Weighted Anderson clusters for the spin-(½, 2, 2) Heisenberg bond-alternating diamond chain

Each cell n ∈ ℤ has spins aₙ, bₙ and cₙ of lengths ½, 2 and 2 (ħ = 1), and

H = Σₙ [aₙ·bₙ + aₙ·cₙ − 0.5 (bₙ·aₙ₊₁ + cₙ·aₙ₊₁) + 0.5 bₙ·cₙ].

Bound the ground-state energy per cell, e, by sharing each coupling among its copies in a finite cluster, equally and then optimally.

Gaps come from the printed, rounded bounds.

If the translates of K add up to H, then e is at least K's lowest level. All bounds are verified and rounded outwards. On the consecutive sites a₁, b₁, c₁, a₂, b₂ (written a₁…b₂), equal shares give

K = (1/2) (a₁·b₁ + a₂·b₂ + b₁·c₁) + a₁·c₁ − (1/2) (b₁·a₂ + c₁·a₂).

The lowest sectors of K begin at −4.156 for total spin 0 (4 multiplets), −4.6174 for 1 (12), −4.487 for 2 (17) and −3.747 for 3 (16). So e ≥ −4.618.

The lowest multiplet has ⟨a₁·b₁⟩ = 0.82 and ⟨a₂·b₂⟩ = −1.49. To first order, moving part of a positive coupling to a copy with a higher mean raises the level. Optimizing and rounding gives

K = a₁·b₁ + a₁·c₁ − 0.5 b₁·a₂ − 0.5 c₁·a₂ + 0.5 b₁·c₁.

The lowest sectors of K begin at −3.466 for total spin 0, −(21 + √73)/8 ≈ −3.6930005 for 1, −(21 + √73)/8 ≈ −3.6930005 for 2, −(21 + √73)/8 ≈ −3.6930005 for 3 and −3.466 for 4. So e ≥ −3.69301. These shares leave b₂ out altogether.

Matrix-product states of bond dimension χ give e ≤ −3.218 (χ = 2), −3.487 (χ = 4), −3.607 (χ = 8), −3.630 (χ = 16) and −3.634 (χ = 32 to 48). For 7 of the 11 clusters tried, picked by their results, the table has the lower bound with equal shares, that level's total spin, and the bound with optimized shares. A gap is the distance to −3.634 as a fraction of |e| ≈ 3.634.

cluster | spins | states | equal shares | total spin | gap | optimized | gap | time
a₁…a₂ | 4 | 100 | −3.69301 | 1 | 1.6% | −3.69301 | 1.6% | 0.01 s
b₁…c₂ | 5 | 1250 | −3.75001 | degenerate | 3.2% | −3.69301 | 1.6% | 0.01 s
a₁…c₂ | 6 | 2500 | −3.69301 | 0 | 1.6% | −3.69301 | 1.6% | 0.02 s
b₁…a₃ | 6 | 2500 | −3.980 | 2 | 9.5% | −3.69301 | 1.6% | 0.03 s
c₁…b₃ | 6 | 2500 | −4.794 | 1 | 32% | −3.69301 | 1.6% | 0.09 s
a₁…a₃ | 7 | 5000 | −3.680 | ½ | 1.3% | −3.670 | 0.99% | 0.1 s
c₁…a₄ | 8 | 25000 | −3.762 | 5/2 | 3.5% | −3.670 | 0.99% | 0.9 s

So −3.670 ≤ e ≤ −3.634. The lower bound comes from the row a₁…a₃, whose shares are listed below.

On a₁…a₃, the rounded shares below, listed from left to right, prove e ≥ −3.670. At the optimum, some state of the lowest level gives all copies of a term one mean. The means are uncertified.

term | copies' means at equal shares | new shares | common mean at the optimum | trial state
aₙ·bₙ | −0.50, −0.48 | 0.15, 0.85 | −0.489 | −0.485
aₙ·cₙ | −0.50, −0.48 | 0.15, 0.85 | −0.489 | −0.485
bₙ·aₙ₊₁ | 0.18, 0.22 | −0.33, −0.17 | 0.192 | 0.164
cₙ·aₙ₊₁ | 0.18, 0.22 | −0.33, −0.17 | 0.192 | 0.164
bₙ·cₙ | −5.00, −5.00 | 0.14, 0.36 | −5.000 | −5.000

With coupling J on bₙ·cₙ, the cluster a₁…b₂ has these rounded best shares. The upper bounds use χ ≤ 16.

J | equal-share bound | shares of aₙ·bₙ | e ≥ | e ≤
0.25 | −3.317 | 1, 0 | −2.727 | −2.634
0.75 | −5.962 | 1, 0 | −4.94301 | −4.880
1 | −7.330 | 1, 0 | −6.19301 | −6.130
1.5 | −10.141 | 1, 0 | −9 | −8.999999